Two qubits with Heisenberg exchange, and one mode with transverse coupling

With Pauli matrices X, Y, Z and an untruncated oscillator a, in units of a's quantum,
H = 0.25(Z₁ + Z₂) + 0.25(X₁X₂ + Y₁Y₂ + Z₁Z₂) + a†a + (0.6X₁ + 0.3X₂)(a + a†).
Bound the ground energy E from below, by sums of squares and by constraints on the ground state's moments.

Bounds are rounded outwards (lower ones down, upper ones up). Gaps and percentages come from the printed numbers, unless stated otherwise.

H is real and commutes with Z₁Z₂(−1)^(a†a). A Ritz state with up to 10 quanta gives E ≤ −0.80848543, which is S ≈ 0.0585 below the uncoupled level at −0.750. Dropping the square A†A with A = 0.6X₁ + 0.3X₂ + a leaves −0.45 + 0.25(Z₁ + Z₂) − 0.11X₁X₂ + 0.25(Y₁Y₂ + Z₁Z₂), so E ≥ −0.8400, a gap of 0.54 S.

Any other squares A†A may be dropped too, if what remains acts on the qubits alone. Letting A combine a, a† and qubit operators of the same symmetry gives −0.80889, closing 99% of that gap. Further terms in A, the best pair first, with the runners-up in brackets:
Z₁a and Z₁a†: −0.80861, 99.6% closed (in their place, the pair with Z₁Z₂a would reach about −0.80884 and that with Z₂a −0.80886).
Z₂a and Z₂a†: −0.8084921, 99.98% closed (in their place, the pair with Z₁Z₂a would reach about −0.8084921 and that with iX₁Y₂a −0.8085723).

Allowing every A that is linear in the oscillator is the same as minimizing ⟨H⟩ over moments of degree 2 with all ⟨A†A⟩ ≥ 0, and gives −0.8084915. An eigenstate also has ⟨[H, O]⟩ = 0, which that optimum violates. For example, with shares from unrounded bounds:
[H, X₁X₂a²] = −0.6X₁a − 1.2X₂a − 2X₁X₂a² + 0.5i(X₁Y₂a² + Y₁X₂a²) has the mean −2.2e-4. Imposed alone, it closes under 1% of what is left.
A ground state has ⟨O†[H, O]⟩ ≥ 0 as well, since O cannot lower its energy. One case limits the fourth moment:
O = a²: ⟨1.2X₁a†²a + 0.6X₂a†²a + 2a†²a²⟩ ≤ 0.

In the table O runs over the products whose commutator fits the degree, and ⟨Oᵢ†[H, Oⱼ]⟩ is a positive matrix. A row keeps the bound from a subset of its constraints if that came out higher.
constraints | moments | lower bound | gap/S | time
degree 2: squares | 27 | −0.8084915 | 1.0e-4 | 9 ms
and [H, O] | 27 | −0.8084882 | 4.7e-5 | 20 ms
and O†[H, O] | 27 | −0.8084881 | 4.6e-5 | 40 ms
degree 4: squares alone | 65 | −0.8084915 | 1.0e-4 | 20 ms
and O†[H, O] for O = a² | 65 | −0.80848635 | 1.6e-5 | 20 ms
and [H, O] | 65 | −0.80848568 | 4.3e-6 | 30 ms
and O†[H, O] | 65 | −0.80848568* | 4.3e-6 | 0.1 s
*Proved, but the solver was too inaccurate to tell whether these constraints give more.
Squares of degree 4 alone gain nothing, as their quartic terms cannot cancel. The solver's residuals are bounded with the ground state's ‖aᵏψ‖ ≤ 0.9ᵏ, which follows from taking those powers for O. Maximizing ⟨H⟩ under the last row's constraints gives E ≤ −0.8084806 with no trial state.

With ⟨H⟩ held below the Ritz bound, the sixth row encloses these moments of the equal mixture of ground states:
moment | first row's optimum (uncertified) | proved
⟨Z₁⟩ | 0.205 | [0.2044, 0.2046]
⟨Z₂⟩ | −0.324 | [−0.3244, −0.3242]
⟨X₁X₂⟩ | −0.893 | [−0.8936, −0.8934]
⟨Y₁Y₂⟩ | −0.878 | [−0.8782, −0.8781]
⟨Z₁Z₂⟩ | −0.876 | [−0.8766, −0.8764]
⟨X₁a⟩ | −0.239 | [−0.2387, −0.2386]
⟨X₂a⟩ | 0.140 | [0.1395, 0.1396]
⟨a²⟩ | 0.101 | [0.1012, 0.1014]
⟨a†a⟩ | 0.086 | [0.0860, 0.0862]